Intermediate Hamiltonians for a hypernuclear Woods–Saxon well

In the continuum in three dimensions, H = −18∇² + V(r), in MeV and fm, with V(r) = −28/(1 + e^((r − 6.25)/0.625)). Bound the lowest level E with ℓ = 0 and with ℓ = 1, by splitting off a solvable Coulomb Hamiltonian H₀ and projecting the rest on N functions. Errors, in brackets, are relative to the binding energy.

Bounds are rounded outwards (lower ones down, upper ones up), and the Sturmians' κ and Z in the safe direction. Errors come from the printed numbers.

Write H = H₀ + W with W > 0. By Cauchy–Schwarz, W ≥ Σ|i⟩(B⁻¹)ᵢⱼ⟨j| for any N functions, where Bᵢⱼ = ⟨i|1/W|j⟩. Bazley takes H₀'s lowest eigenstates, so the levels are bounded below by those of an N×N matrix, but capped at the first level of H₀ that is left out. Ritz's upper bound uses ⟨i|W|j⟩ in place of B⁻¹. Integrals and eigenvalues are enclosed in interval arithmetic, and errors are measured from the middle of a validated node count's interval. The tables give that matrix's lowest eigenvalue, the cap, and the resulting bounds.

For ℓ = 0, −23.42985 < E < −23.42984, and the next level is between −12.36 and −12.35. The base potential −131/r leaves W = 131/r − 28/(1 + e^(1.6r − 10)). H₀'s levels begin −17161/72, −17161/288 and −17161/648, and its first two reduced radial functions are r e^(−131r/36) and (1 − 131r/72)r e^(−131r/72). In the first, ⟨1/W⟩ ≈ 0.00358269, whose inverse 279.120 replaces ⟨W⟩ ≈ 448.697. For N = 2, with normalized functions, B ≈ [[0.00358269, −0.00169962], [−0.00169962, 0.0234163]] and B⁻¹ ≈ [[289.074, 20.9818], [20.9818, 44.2282]].
N | matrix's lowest | cap | lower | Ritz | lower, next level
1 | 40.77 | −17161/288 | −59.6 (154%) | 211 (1000%) | −59.6 (382%)
2 | −21.46 | −17161/648 | −26.5 (13%) | −13.0 (45%) | −26.5 (114%)
3 | −24.102 | −14.8967 | −24.11 (2.9%) | −23.21 (0.94%) | −15.2 (23%)
4 | −24.081 | −9.53389 | −24.09 (2.8%) | −23.22 (0.90%) | −15.1 (22%)
6 | −23.957 | −4.86423 | −23.96 (2.3%) | −23.25 (0.77%) | −14.4 (17%)
The cap sets the lower bound on E at N = 1 and 2.

The deeper base −280/r, tuned for N = 6, has the levels −9800/9, −2450/9 and −9800/81. In its lowest state, ⟨1/W⟩ ≈ 0.000707078, whose inverse 1414.27 replaces ⟨W⟩ ≈ 2149.78. For N = 2, with normalized functions, B ≈ [[0.000707078, −0.000275351], [−0.000275351, 0.00303124]] and B⁻¹ ≈ [[1466.13, 133.180], [133.180, 341.996]].
N | matrix's lowest | cap | lower | Ritz | lower, next level
1 | 325.4 | −2450/9 | −273 (1070%) | 1061 (4630%) | −273 (2110%)
2 | 20.11 | −9800/81 | −121.0 (416%) | 40.3 (272%) | −121 (879%)
3 | −15.10 | −1225/18 | −68.1 (191%) | −11.2 (52%) | −68.1 (451%)
4 | −22.699 | −392/9 | −43.6 (86%) | −21.7 (7.4%) | −43.6 (253%)
6 | −23.4662 | −200/9 | −23.467 (0.16%) | −23.397 (0.14%) | −22.3 (80%)
The cap sets the lower bound on E at N = 1, 2, 3 and 4.

Bound Coulomb states are not complete, but the Sturmians Sₙ, which are r e^(−κr) times Laguerre polynomials orthonormal in the weight 1/r, are. With a base −Z/r, they make H₀ + 18κ² diagonal, with entries 36κ(n + 1) − Z for n = 0, 1, …. Projecting W on Sₙ/r then proves E ≥ −18κ² if that diagonal plus B⁻¹ is positive, and no omitted entry is negative. Any Z ≥ 124 keeps W positive, and Z is taken about as large as the omitted entries allow. The Ritz column uses its own κ, at which −18κ² is its result. For N = 1, κ = 1.82 and Z = 131 give the entries −65.48 and 0.04, and B⁻¹ ≈ 114.383 lifts the first to 49. For N = 2, κ = 1.213 and Z = 131 give the entries −87.332, −43.664 and 0.004. Then B ≈ [[0.009595224, −0.002221702], [−0.002221702, 0.01495191]], and the sum [[20.5999, 16.0376], [16.0376, 25.6001]] has determinant 270.
N | κ | Z | lower | Sturmian Ritz | time
1 | 1.82 | 131 | −59.7 (155%) | −13.6 (42%) | 0.1 s
2 | 1.213 | 131 | −26.5 (13%) | −20.7 (12%) | 0.5 s
3 | 1.1449 | 164 | −23.60 (0.73%) | −23.03 (1.7%) | 0.7 s
4 | 1.1421 | 205 | −23.480 (0.21%) | −23.23 (0.85%) | 0.9 s
6 | 1.14106 | 287 | −23.4364 (0.028%) | −23.398 (0.14%) | 1.2 s
From below, six Sturmians beat the best result with six bound states.

For ℓ = 1, −19.0811 < E < −19.0810, and the next level is between −6.195 and −6.194. With the base −131/r, H₀'s levels begin −17161/288, −17161/648 and about −14.8967, and its first two reduced radial functions are r²e^(−131r/72) and (1 − 131r/216)r²e^(−131r/108). In the first, ⟨1/W⟩ ≈ 0.01745494, whose inverse 57.2904 replaces ⟨W⟩ ≈ 91.1963. For N = 2, with normalized functions, B ≈ [[0.01745494, −0.01704859], [−0.01704859, 0.1653324]] and B⁻¹ ≈ [[63.7067, 6.56925], [6.56925, 6.72582]].
N | matrix's lowest | cap | lower | Ritz | lower, next level
1 | −2.30 | −17161/648 | −26.5 (39%) | 31.7 (266%) | −26.5 (328%)
2 | −21.45 | −14.8967 | −21.5 (13%) | −17.4 (8.8%) | −14.90 (141%)
3 | −20.97 | −9.53389 | −21.0 (10%) | −18.0 (5.7%) | −9.54 (54%)
4 | −20.57 | −6.62076 | −20.6 (8.0%) | −18.37 (3.7%) | −7.85 (27%)
6 | −20.19 | −3.72418 | −20.2 (5.9%) | −18.64 (2.3%) | −7.80 (26%)
The cap sets the lower bound on E at N = 1.

The deeper base −260/r, tuned for N = 6, has the levels −4225/18, −8450/81 and −4225/72. In its lowest state, ⟨1/W⟩ ≈ 0.00292917, whose inverse 341.394 replaces ⟨W⟩ ≈ 441.449. For N = 2, with normalized functions, B ≈ [[0.002929166, −0.001191496], [−0.001191496, 0.008531135]] and B⁻¹ ≈ [[361.957, 50.5526], [50.5526, 124.278]].
N | matrix's lowest | cap | lower | Ritz | lower, next level
1 | 106.7 | −8450/81 | −104.4 (447%) | 207 (1180%) | −104.4 (1590%)
2 | −0.11 | −4225/72 | −58.7 (208%) | 9.1 (148%) | −58.7 (848%)
3 | −17.53 | −338/9 | −37.6 (97%) | −15.4 (19%) | −37.6 (507%)
4 | −19.0587 | −4225/162 | −26.1 (37%) | −18.86 (1.2%) | −26.1 (321%)
6 | −19.0974 | −4225/288 | −19.098 (0.089%) | −19.059 (0.12%) | −14.68 (137%)
The cap sets the lower bound on E at N = 1, 2, 3 and 4.

With Sturmians, the entries are 36κ(n + 2) − Z. For N = 1, κ = 1.22 and Z = 131 give the entries −43.16 and 0.76, and B⁻¹ ≈ 74.6384 lifts the first to 31. For N = 2, κ = 1.043 and Z = 150 give the entries −74.904, −37.356 and 0.192. Then B ≈ [[0.01140537, −0.004279557], [−0.004279557, 0.01727833]], and the sum [[21.7574, 23.9414], [23.9414, 26.4499]] has determinant 2.3.
N | κ | Z | lower | Sturmian Ritz | time
1 | 1.22 | 131 | −26.8 (40%) | −13.3 (30%) | 0.2 s
2 | 1.043 | 150 | −19.59 (2.7%) | −18.10 (5.1%) | 0.6 s
3 | 1.0335 | 186 | −19.23 (0.78%) | −18.47 (3.2%) | 0.8 s
4 | 1.0311 | 222 | −19.138 (0.30%) | −18.89 (1.0%) | 1 s
6 | 1.0299 | 296 | −19.093 (0.063%) | −19.045 (0.19%) | 1.5 s
From below, six Sturmians beat the best result with six bound states.